One qubit and two modes with tilted and longitudinal coupling

With Pauli matrices X, Y, Z and untruncated oscillators a and b, in units of a's quantum,
H = 0.5Z + a†a + 2b†b + (0.5X + 0.25Z)(a + a†) + 0.5Z(b + b†).
Bound the ground energy E from below, by sums of squares and by constraints on the ground state's moments.

Bounds are rounded outwards (lower ones down, upper ones up). Gaps and percentages come from the printed numbers, unless stated otherwise.

H is real. A Ritz state with up to 8 quanta gives E ≤ −0.81661807, which is S ≈ 0.317 below the uncoupled level at −0.500. Dropping the squares A†A with A = 0.5X + 0.25Z + a and 2A†A with A = 0.25Z + b leaves −0.4375 + 0.5Z, so E ≥ −0.9375, a gap of 0.38 S.

Any other squares A†A may be dropped too, if what remains acts on the qubit alone. Letting A combine a, a†, b, b† and qubit operators of the same symmetry gives −0.8410, closing 80% of that gap. Further terms in A, the best pair first, with the runners-up in brackets:
Xa and Xa†: −0.8246, 93% closed (in their place, the pair with iYa would reach about −0.8287 and that with iYb −0.8287).
Zb and Zb†: −0.8188, 98% closed (in their place, the pair with iYb would reach about −0.8198 and that with iYa −0.8215).
Xb and Xb†: −0.8182, 99% closed (in their place, the pair with iYa would reach about −0.8183 and that with iYb −0.8186).
iYb and iYb†: −0.81739, 99% closed (in their place, the pair with iYa would reach about −0.81793 and that with Za −0.81813).

Pruned and rounded, such a certificate is H = R + Σ Qᵢⱼvᵢ†vⱼ, with Q positive semidefinite and given by its lower triangle:
v = (1, X, iY, Z, a, a†, Xa, Xa†, Zb, Zb†),
Q = [0.472; 0.092, 0.054; −0.213, −0.063, 0.135; 0.187, 0.059, −0.118, 0.108; −0.13, −0.07, 0.088, −0.082, 0.096; 0.085, 0.035, −0.054, 0.049, −0.048, 0.028; 0.437, 0.01, −0.23, 0.19, −0.026, 0.048, 0.846; 0.098, 0.035, −0.053, 0.048, −0.048, 0.026, 0.048, 0.03; 0.456, 0.006, 0.025, −0.021, −0.008, 0.009, 0.007, 0.068, 1.992; 0.044, 0.006, −0.025, 0.021, −0.009, 0.008, 0.068, 0.007, 0, 0.008].
Expanding reproduces H's terms with oscillators, for example:
Xa: 0.437 + 0.098 − 0.07 + 0.035 = 0.5
Za: 0.23 + 0.053 − 0.082 + 0.049 = 0.25
Zb: 0.456 + 0.044 = 0.5
a†a: 0.096 + 0.028 + 0.846 + 0.03 = 1
b†b: 1.992 + 0.008 = 2
a: −0.13 + 0.085 + 0.01 + 0.035 = 0
b: −0.021 + 0.021 = 0
iYa: −0.088 − 0.054 + 0.19 − 0.048 = 0
Xb: 0.025 − 0.025 = 0
iYb: −0.006 + 0.006 = 0
What remains is R = −0.835, so E ≥ −0.835. This short version closes 85% of the first gap.

Allowing every A that is linear in the oscillators is the same as minimizing ⟨H⟩ over moments of degree 2 with all ⟨A†A⟩ ≥ 0, and gives −0.81732. An eigenstate also has ⟨[H, O]⟩ = 0, which that optimum violates. Of the most violated cases, these four gain most, with shares from unrounded bounds:
[H, Za] = −0.25 − 0.5iY − Za − i(Ya² + Ya†a) has the mean 0.0075. Imposed alone, it closes 4.5% of what is left.
[H, iYa] = 0.25X − 0.5Z + Xa − iYa + 0.5(Xa² + Xa†a) − Za² − Za†a + Xab + Xb†a has the mean 0.0073. Imposed alone, it closes 1.2% of what is left.
[H, Zb] = −0.5 − 2Zb − i(Yab + Ya†b) has the mean 0.0039. Imposed alone, it closes under 1% of what is left.
[H, iYb] = 0.5X + Xb − 2iYb + 0.5(Xab + Xa†b) − Zab − Za†b + Xb² + Xb†b has the mean 0.0026. Imposed alone, it closes under 1% of what is left.
A ground state has ⟨O†[H, O]⟩ ≥ 0 as well, since O cannot lower its energy. The cases that limit the fourth moments are
O = a²: ⟨Xa†²a + 0.5Za†²a + 2a†²a²⟩ ≤ 0.
O = ab: ⟨0.5(Za†b†a + Xa†b†b) + 0.25Za†b†b + 3a†b†ab⟩ ≤ 0.
O = b²: ⟨Zb†²b + 4b†²b²⟩ ≤ 0.

In the table O runs over the products whose commutator fits the degree, and ⟨Oᵢ†[H, Oⱼ]⟩ is a positive matrix.
constraints | moments | lower bound | gap/S | time
degree 2: squares | 32 | −0.81732 | 0.0022 | 9 ms
and [H, O] | 32 | −0.81715 | 0.0017 | 9 ms
and O†[H, O] | 32 | −0.81715 | 0.0017 | 10 ms
degree 4: squares alone | 145 | −0.81732 | 0.0022 | 40 ms
and O†[H, O] for O = a², ab, b² | 145 | −0.8166281 | 3.2e-5 | 40 ms
and [H, O] | 145 | −0.8166227 | 1.5e-5 | 50 ms
and O†[H, O] | 145 | −0.81661808 | 3.2e-8 | 80 ms
Squares of degree 4 alone gain nothing, as their quartic terms cannot cancel. The solver's residuals are bounded with the ground state's ‖aᵏψ‖ ≤ 0.75ᵏ and ‖bᵏψ‖ ≤ 0.25ᵏ, which follow from taking those powers for O. Maximizing ⟨H⟩ under the last row's constraints gives E ≤ −0.8166178 with no trial state.

With ⟨H⟩ held below the Ritz bound, the sixth row encloses these moments of the equal mixture of ground states:
moment | first row's optimum (uncertified) | proved
⟨Z⟩ | −0.890 | [−0.8918, −0.8917]
⟨Xa⟩ | −0.280 | [−0.2773, −0.2772]
⟨Za⟩ | −0.290 | [−0.2895, −0.2894]
⟨Zb⟩ | −0.222 | [−0.2218, −0.2217]
⟨a²⟩ | 0.212 | [0.2109, 0.2110]
⟨a†a⟩ | 0.170 | [0.1681, 0.1682]
⟨b†b⟩ | 0.052 | [0.0523, 0.0525]